Sturmian bounds for He₂H₂⁵⁺ as a fork

Nucleus 1 (charge 2) is at (0,0,0); nuclei 2,3 (charge 1) are at height z = 3, 1.25 from the z axis, at azimuths 0° and 180°; nucleus 4 (charge 2) is at (0,0,−2.5). They are held fixed. An electron in ℝ³, at distances r₁, …, r₄ from them, has H = −½Δ − 2/r₁ − 1/r₂ − 1/r₃ − 2/r₄ in atomic units. We enclose its ground energy E.

Bounds are rounded outwards (lower ones down, upper ones up), and the ratios Mv/v up for E's lower bound and down for its upper one. Gaps and percentages of −E come from the printed bounds.

The point group C₂v makes the sites within {2,3} equivalent. The table gives the distances Rᵢⱼ, the potential of the other charges Zⱼ, and ⟨H⟩ (rounded up) in each nucleus's own 1s orbital. Distances, overlaps and matrices are shown rounded, but used unrounded.
site | to 1 | to 2 | to 3 | to 4 | Σ Zⱼ/Rᵢⱼ | 1s energy
1 | 0 | 3.25 | 3.25 | 2.5 | 1.42 | −3.41
2 | 3.25 | 0 | 2.5 | 5.64 | 1.37 | −1.85
4 | 2.5 | 5.64 | 5.64 | 0 | 1.15 | −3.15
Site 1 gives E ≤ −3.41, and merging all 6 units of charge gives E ≥ −18.

In the inner product of −½Δ + k²/2, k/rᵢ = Σₙ Pᵢₙ/n, where Pᵢₙ projects on the n² Sturmians of shell n about site i (hydrogen orbitals, all with exponent k). So H ≥ −k²/2 exactly when K = Σ ZᵢPᵢₙ/n is at most k (Birman–Schwinger). Past shell N, replacing 1/n by 1/(N+1) raises K and gives a lower bound on E, while replacing it by 0 gives an upper bound. As Σₙ Pᵢₙ = 1, either leaves a finite matrix.

For N = 1, K ≤ 3 + ½Σ ZᵢPᵢ₁, and that sum's nonzero eigenvalues are those of Mᵢⱼ = S(Rᵢⱼ)Zⱼ, with the overlap S(R) = (1+kR)e^(−kR). For a positive v, the top one lies between the least and greatest (Mv)ᵢ/vᵢ (Collatz–Wielandt). At k = 4.1, S(2.5) = 0.00040 and the rest are under 0.0005. With v = 1 the greatest ratio is 2.001. So K ≤ 3 + 2.001/2 ≤ 4.1, and E ≥ −8.405.
For the upper bound, K ≥ Σ ZᵢPᵢ₁. At k = 2.05, S(2.5) = 0.036, S(3.25) = 0.0098 and the rest are under 0.0005. Here are M, with its columns summed over equivalent sites, and a v:
M | 1 | 2,3 | 4 | v | Mv/v
1 | 2 | 0.020 | 0.073 | 1 | 2.072
2 | 0.020 | 1.036 | <0.001 | 0 | –
4 | 0.073 | <0.001 | 2 | 1 | 2.072
So K reaches 2.072 ≥ 2.05, and E ≤ −2.10125.

More shells, with k tuned, give these bounds in interval arithmetic. Only functions invariant under C₂v are needed, as the ground state is positive.
N | functions | tail 6/(N+1) | lower | upper | gap/(−E) | time
1 | 3 | 3 | −8.01 | −2.14 | 172% | 20 ms
2 | 10 | 2 | −5.57 | −2.25 | 97% | 20 ms
3 | 24 | 3/2 | −4.54 | −2.52 | 59% | 20 ms
4 | 46 | 6/5 | −4.02 | −2.76 | 37% | 30 ms
6 | 124 | 6/7 | −3.64 | −3.18 | 13% | 30 ms
8 | 260 | 2/3 | −3.53 | −3.32 | 6.1% | 90 ms
12 | 770 | 6/13 | −3.470 | −3.396 | 2.2% | 0.6 s
16 | 1704 | 6/17 | −3.455 | −3.419 | 1.1% | 3.0 s
From N = 8 to 16 the gap falls like N^−2.5. The upper bound passes site 1's −3.41 by N = 16. An uncertified Ritz calculation in 226 Gaussians gives −3.440.

A cut only misprices the weight beyond it. Here, uncertified, are the N = 16 trial state's weights ⟨Pᵢₙ⟩ in percent, the Gaussians' ⟨1/rᵢ⟩ = −∂E/∂Zᵢ, and the same derivative of the N = 2 lower bound.
site | n=1 | 2 | 3 | 4 | 5 | 6 | 7 | 8 | n>8 | ⟨1/rᵢ⟩ | at N=2
1 | 84.6 | 8.5 | 1.6 | 1.7 | 1.3 | 0.6 | 0.4 | 0.3 | 1.0 | 1.84 | 2.21
2 | <0.1 | 0.1 | 1.1 | 6.1 | 17.1 | 23.3 | 15.5 | 8.2 | 28.6 | 0.293 | 1.10
4 | 7.0 | 3.6 | 9.7 | 21.6 | 22.3 | 10.6 | 6.4 | 3.9 | 14.9 | 0.537 | 2.21
So ⟨−½Δ⟩ ≈ −3.440 + 2×1.84 + 2×0.293 + 2×0.537 ≈ 1.9. Cutting only some sites from 12 shells to 2 drops the lower bound from −3.470 to −4.439 for {2,3} (28% of −E), −4.228 for {4} (22%) and −4.025 for {1} (16%).

Changing the charge of {2,3}, at N = 12:
charge | E
0.25 | [−3.040, −2.995]
0.5 | [−3.178, −3.121]
0.75 | [−3.322, −3.256]
1 | [−3.470, −3.396]
1.25 | [−3.622, −3.539]
1.5 | [−3.775, −3.684]
E is concave in it, with slope −2⟨1/r₂⟩. So the chords from 1 to 0.25 and 1.5 prove 0.23 ≤ ⟨1/r₂⟩ ≤ 0.379.